Exactly solvable pieces for the spin-3/2 Heisenberg model on the rhombus-decorated CdSO₄ net, J = (1, −1)

Spins 3/2 sit on the infinite CdSO₄ net with every bond replaced by two paths of two bonds. Its 3D cell has ten sites (A1, A2, B1 to B4, C1 to C4), and B1(−1,0,0) is B1 shifted by (−1,0,0) cells. Each cell's 16 bonds form two symmetry classes:
class 1, J₁ = 1: A1–B1, A1–B1(−1,0,0), A1–B4, A1–B4(1,0,0), A2–B2, A2–B2(0,−1,0), A2–B3, A2–B3(0,−1,0) (making one-dimensional strands)
class 2, J₂ = −1: A1–C1, A1–C2, A1–C3, A1–C4(0,0,1), A2–C1, A2–C2, A2–C3(0,0,−1), A2–C4 (making one-dimensional strands)
H = Σ J Sᵢ·Sⱼ counts each bond once, with ħ = 1. Bound the ground-state energy per site, e.

Decimal bounds are rounded outwards (lower ones down, upper ones up). Gaps and percentages come from the printed numbers.

Let cₖ be the mean of ⟨S·S⟩ over class k. The classes have 4/5 and 4/5 bonds per site, so e = (4/5)c₁ − (4/5)c₂. An operator inequality on a small piece, averaged over its symmetry copies, constrains c₁ and c₂ in any state. Minimizing e under such constraints gives a lower bound. A piece's sites are numbered as listed, and a sum of spins shares its letter with its quantum number.

Single bonds allow −15/4 ≤ c₁, c₂ ≤ 9/4, so e ≥ −24/5, with the optimum c = (−15/4, 9/4).

Stars.
(a) On the four-arm star {A1, B1, B4, B1(−1,0,0), B4(1,0,0)}, K = S₂+S₃+S₄+S₅ and T = S₁+K give S₁·K = (1/2)T(T+1) − (1/2)K(K+1) − 15/8, with minimum −21/2 at (K, T) = (6, 9/2) (next −9 at (5, 7/2), then −15/2 at (4, 5/2)). Its four bonds of class 1 give 4c₁ ≥ −21/2, which the last optimum's −15 violates.
By c₂ ≤ 9/4 and (a), e = (4/5)(−c₂) + (1/5)(4c₁) ≥ −9/5 − 21/10 = −39/10, now at c = (−21/8, 9/4).

Complete multipartite pieces.
(b) On the square {A1, A1(1,0,0), B1, B4(1,0,0)} (opposite corners first), K = S₁+S₂, L = S₃+S₄ and T = K+L give K·L = (1/2)T(T+1) − (1/2)L(L+1) − (1/2)K(K+1), with minimum −12 at (K, L, T) = (3, 3, 0) (next −11 at (3, 3, 1)). Its four bonds of class 1 give 4c₁ ≥ −12, which the last optimum's −21/2 satisfies.
They gain nothing, as c = (−21/8, 9/4) still satisfies both inequalities kept for these pieces. The other is 4c₂ ≥ −12, from equal weights on the square {A1, A2, C1, C2} (opposite corners first).

Trial states give upper bounds.
Put B1, B2, B3 and B4 down and A1, A2, C1, C2, C3 and C4 up in every cell. Then 8 of 8 and 0 of 8 bonds are antiparallel, so c = (−9/4, 9/4) and e ≤ −18/5 = −3.6.
On each antiparallel bond, with i up and j down, now apply exp(−2iθ SˣᵢSʸⱼ), and write s = sin θ, u = cos θ. These gates commute, and a partner of spin S shortens a site's mean spin by u^(2S). Summing 2S over a site's partners gives m = 12 (A1, A2), 6 (B1, B2, B3, B4) and 0 (C1, C2, C3, C4). With g = uᵐ⁻¹, a gated bond's ⟨S·S⟩ is multiplied by gᵢgⱼ + s(gᵢ + gⱼ), and any other's by u^(2S) for each partner that its ends don't share:
  c₁ = −(9/4)u¹⁶ − (9/4)su⁵ − (9/4)su¹¹
  c₂ = (9/4)u¹²
At s = 0.07, c ≈ (−2.47218, 2.18466) and e ≤ −3.7254.

Each row keeps the pieces above it, except in the last column. Gaps run from the exact fractions above to the −3.7254 of the gated state, relative to its magnitude.
pieces added | inequalities kept for these pieces (the strongest for each left side) | e ≥ | gap | e ≥ from these and single bonds
single bonds | 4 | −4.8000 | 29% | −4.8000
stars | 7 | −3.9000 | 4.7% | −3.9000
complete multipartite pieces | 2 | −3.9000 | 4.7% | −4.2000
The last column also rests on:
  for complete multipartite pieces, e = (4/5)(−c₂) + (1/5)(4c₁) ≥ −9/5 − 12/5 = −21/5
Of the inequalities kept in all rows together, six aren't printed above, as no bound in the table needs them.

So −3.9000 ≤ e ≤ −3.7254. The gated state leaves slack 0.0653 in c₂ ≤ 9/4 and 0.6113 in (a). Multiplied by 4/5 and 1/5, that is 30% and 70% of the gap of 0.1746. With e ≤ −3.7254, single bonds and the lettered inequalities force −2.625 ≤ c₁ ≤ −2.406; c₂ ≥ 2.031. Separable pairs have c₁ ≥ −9/4, so there are entangled bonds in class 1.